C–H stretches of acetyl iodide with 2 quanta

In acetyl iodide (SMILES CC(=O)I), take 3 C–H bonds that share their C atom, and no other motion. With Δrᵢ a bond's extension and Morse parameters a = 1.92 Å⁻¹, let xᵢ = aᵢΔrᵢ ∈ ℝ, pᵢ = −i∂/∂xᵢ and yᵢ = 1 − exp(−xᵢ). Masses, angles and B3LYP/def2-SVP force constants, rounded, give in cm⁻¹

H = 66.8(p₁² + p₂² + p₃²) − 3.66(p₁p₂ + p₁p₃) − 3.1p₂p₃ + 36700(y₁² + y₂² + y₃²) + 60(y₁y₂ + y₁y₃) + 280y₂y₃.

With eigenvalues E₀ ≤ E₁ ≤ … counted by multiplicity, enclose the cluster E₄ to E₉, in which the bonds share 2 quanta. All claims are about this model, not about experiment.

Bounds, including derived ones and the highest Ritz value, are rounded outwards (lower ones down, upper ones up), and the fraction paid for each cross term is rounded up. Percentages come from the printed numbers.

Uncoupled, the Morse levels are 3131.492(v + ½) − 66.8(v + ½)². In products of those states the cluster's diagonal energies are 10509.7 for |200⟩; 10643.6 for |110⟩, |101⟩; 10510.1 for |020⟩, |002⟩; 10644.2 for |011⟩. Moving one quantum gives elements such as ⟨200|H|110⟩ = −53.2, ⟨110|H|101⟩ = −28.4, ⟨110|H|011⟩ = −39.0 and ⟨020|H|011⟩ = −38.8; for harmonic bonds 1 and 2 with a single quantum it would be −1.83·23.44 + 30/23.44 = −41.6, where 23.44 is √(36700/66.8). The eigenvalues of this block are the usual local-mode estimate, and are not bounds.

To count levels, pay for each cross term out of its two squares (2|ab| ≤ a² + b²). That leaves (0.944, 0.948, 0.948) of the pᵢ² terms and (0.998, 0.995, 0.995) of the yᵢ² terms, so H is at least a sum of Morse oscillators with levels 3039.503(v + ½) − 63.0592(v + ½)² for bond 1 and 3041.354(v + ½) − 63.3264(v + ½)² for bonds 2, 3. It gives E₄ ≥ 10214.3, which is 219 too low. But it has just 10 states with at most 2 quanta, and the lowest of the others, |300⟩, proves E₁₀ ≥ 12875.4.

That is 2176 above the highest Ritz value in those 10 products, 10699.77, so Temple's inequality, with that Ritz vector's variance, gives E₉ ≥ 10695.41. For the other levels it would divide by spacings inside the cluster. Lehmann's method needs only the outer gap: if (H − λ)(H − 12875.4) is negative on a j-dimensional space, then E_(10−j) > λ. The table gives the distance between Lehmann's and Ritz's bounds before rounding, for three levels and for the widest in the cluster, which is also given relative to the cluster's spread of 264.

quanta in the basis | functions | E₀ | E₄ | E₉ | widest | widest/spread | time
≤ 2 | 10 | 0.057 | 8.2 | 4.3 | 8.2 | 3.1% | 60 ms
≤ 4 | 35 | 0.00046 | 1.2 | 0.51 | 1.2 | 0.45% | 70 ms
≤ 6 | 84 | 7.8×10⁻⁶ | 0.013 | 0.0083 | 0.013 | 0.0049% | 200 ms
≤ 8 | 165 | 4.7×10⁻⁷ | 0.00033 | 0.00020 | 0.00033 | 0.00013% | 400 ms

The best enclosures are 4646.42451 ≤ E₀ ≤ 4646.42452 and the following. The last column is the Ritz state's weight on products with all quanta in one bond, uncertified.

level | enclosure | block's eigenvalue | which is | weight
E₄ | [10433.7970, 10433.7974] | 10436.90 | too high | 0.66
E₅ | [10493.0227, 10493.0231] | 10495.31 | too high | 0.92
E₆ | [10499.5941, 10499.5945] | 10501.91 | too high | 0.95
E₇ | [10637.8599, 10637.8602] | 10639.54 | too high | 0.32
E₈ | [10686.5013, 10686.5016] | 10688.07 | too high | 0.08
E₉ | [10698.1361, 10698.1364] | 10699.73 | too high | 0.07

The same calculation encloses the lower clusters. The lowest 3 levels of a cluster span [114.69, 114.70] with 1 quantum and [65.796, 65.798] with 2. So for these C–H bonds the span provably shrinks from 1 to 2 quanta.

Gaps and ratios use the printed bounds unless stated. Intermediate decimals and uncertified values are each rounded from full precision.